Temple and Lehmann bounds for the attractive Hellmann potential in the s wave

In the continuum in three dimensions, H = −½∇² + V(r) in atomic units, with V(r) = −(1 + 10e^(−2r))/r. Bound the lowest level E with ℓ = 0, using N-term polynomials in r times r e^(−10r) or in r² times r e^(−35r²) as reduced radial functions. Errors are relative to the binding energy.

Bounds are rounded outwards (lower ones down, upper ones up), and Temple's parameter ρ is rounded down. Errors and the gap come from the printed numbers; errors marked "under" are worst cases, rounded up.

Temple's bound, E ≥ ⟨H⟩ − σ²/(ρ − ⟨H⟩) with σ² = ⟨H²⟩ − ⟨H⟩², follows from (H − E)(H − ρ) ≥ 0. It needs a ρ above ⟨H⟩ and no higher than the rest of this sector's spectrum. Interval arithmetic shows V ≥ −11/r. That Coulomb potential, a constant plus ½[−b/r] with b = 22, adds ½[−b²/(2n + 2)²] to that constant for n nodes. It therefore has its second level at ½[−(22/4)²] ≈ −15.13, so take ρ = −16. For reference, node counting gives −42.9561801 < E < −42.9561800. The tables give the N-term Ritz upper bound, that state's variance and Temple bound, and Lehmann's lower bound. Brackets give errors from the middle of the node count's interval.

For u = r e^(−10r), Hu/u = 9/r − 50 − 10e^(−2r)/r. ⟨1/r⟩ = 10 and ⟨e^(−2r)/r⟩ = 1000/121 ≈ 8.264463, so ⟨H⟩ ≈ −42.64463. The square is 81/r² − 900/r + 2500 − 180e^(−2r)/r² + 1000e^(−2r)/r + 100e^(−4r)/r², so ⟨H²⟩ ≈ 16200.0000000 − 9000.0000000 + 2500.0000000 − 32727.2727273 + 8264.4628099 + 16666.6666667 ≈ 1903.8567 and σ² ≈ 85.292. Temple subtracts 85.292/26.645 ≈ 3.201.
With u normalized and ru added, the matrices of 1, H and H² are S ≈ [[1, 0.15], [0.15, 0.03]], H ≈ [[−42.6446, −6.01315], [−6.01315, −0.67452]] and G ≈ [[1903.86, 334.891], [334.891, 111.112]]. From the unrounded entries, Ritz's equation is λ² + 19.98862λ − 985.7716 ≈ 0. Lehmann's bound, the best Temple bound in the span, is the root below ρ of det(G − ρH − λ(H − ρS)), here λ² − 150.6386λ − 8330.384 ≈ 0.
N | Ritz | its σ² | its Temple bound | Lehmann
1 | −42.64 (0.74%) | 85.3 | −45.9 (6.9%) | −45.9 (6.9%)
2 | −42.943 (0.031%) | 6.88 | −43.20 (0.57%) | −43.017 (0.14%)
3 | −42.95585 (0.00077%) | 0.2765 | −42.9662 (0.023%) | −42.9581 (0.0045%)
4 | −42.956169 (0.000026%) | 0.0122 | −42.95663 (0.0010%) | −42.956248 (0.00016%)
6 | −42.956180058 (under 2×10⁻⁷%) | 0.0000282 | −42.9561812 (2.7×10⁻⁶%) | −42.95618019 (under 5×10⁻⁷%)
At N = 6 (70 ms), the Ritz state's innermost 1% of probability carries 86% of σ², and its outermost 1% carries 2%.

For u = r e^(−35r²), Hu/u = −1/r + 105 − 2450r² − 10e^(−2r)/r. ⟨1/r⟩ = 2√70/√π ≈ 9.440697, ⟨r²⟩ = 3/140 ≈ 0.02142857 and ⟨e^(−2r)/r⟩ ≈ 7.684239, so ⟨H⟩ ≈ −33.7831. The square is 1/r² − 210/r + 11025 + 4900r − 514500r² + 6002500r⁴ + 20e^(−2r)/r² − 2100e^(−2r)/r + 49000r e^(−2r) + 100e^(−4r)/r², so ⟨H²⟩ ≈ 140.00 − 1982.55 + 11025.00 + 660.85 − 11025.00 + 4593.75 + 2459.04 − 16136.90 + 4841.05 + 10899.82 ≈ 5475.1 and σ² ≈ 4333.8. Temple subtracts 4333.8/17.783 ≈ 243.7.
Adding r²u gives S ≈ [[1, 0.0214286], [0.0214286, 0.000765306]], H ≈ [[−33.7831, −0.747836], [−0.747836, −0.000465966]] and G ≈ [[5475.06, 55.8516], [55.8516, 2.91598]]. From the unrounded entries, Ritz's equation is λ² − 18.7172λ − 1775.49 ≈ 0. Lehmann's is λ² + 112.316λ − 33272.0 ≈ 0.
N | Ritz | its σ² | its Temple bound | Lehmann
1 | −33.78 (21%) | 4330 | −278 (547%) | −278 (547%)
2 | −33.8 (21%) | 4220 | −271 (531%) | −248 (477%)
3 | −39.1 (9.0%) | 3973 | −212 (394%) | −166 (286%)
4 | −39.2 (8.7%) | 4120 | −217 (405%) | −163 (279%)
6 | −40.74 (5.2%) | 4088 | −206 (380%) | −141.7 (230%)
8 | −41.4 (3.6%) | 4020 | −200 (366%) | −132.5 (208%)
At N = 8 (1.6 s), the Ritz state's innermost 1% of probability carries 82% of σ², and its outermost 1% carries 1%.

With ρ = −16, the tables give at best −42.95618019 ≤ E ≤ −42.956180058, a gap of 3.1×10⁻⁷%.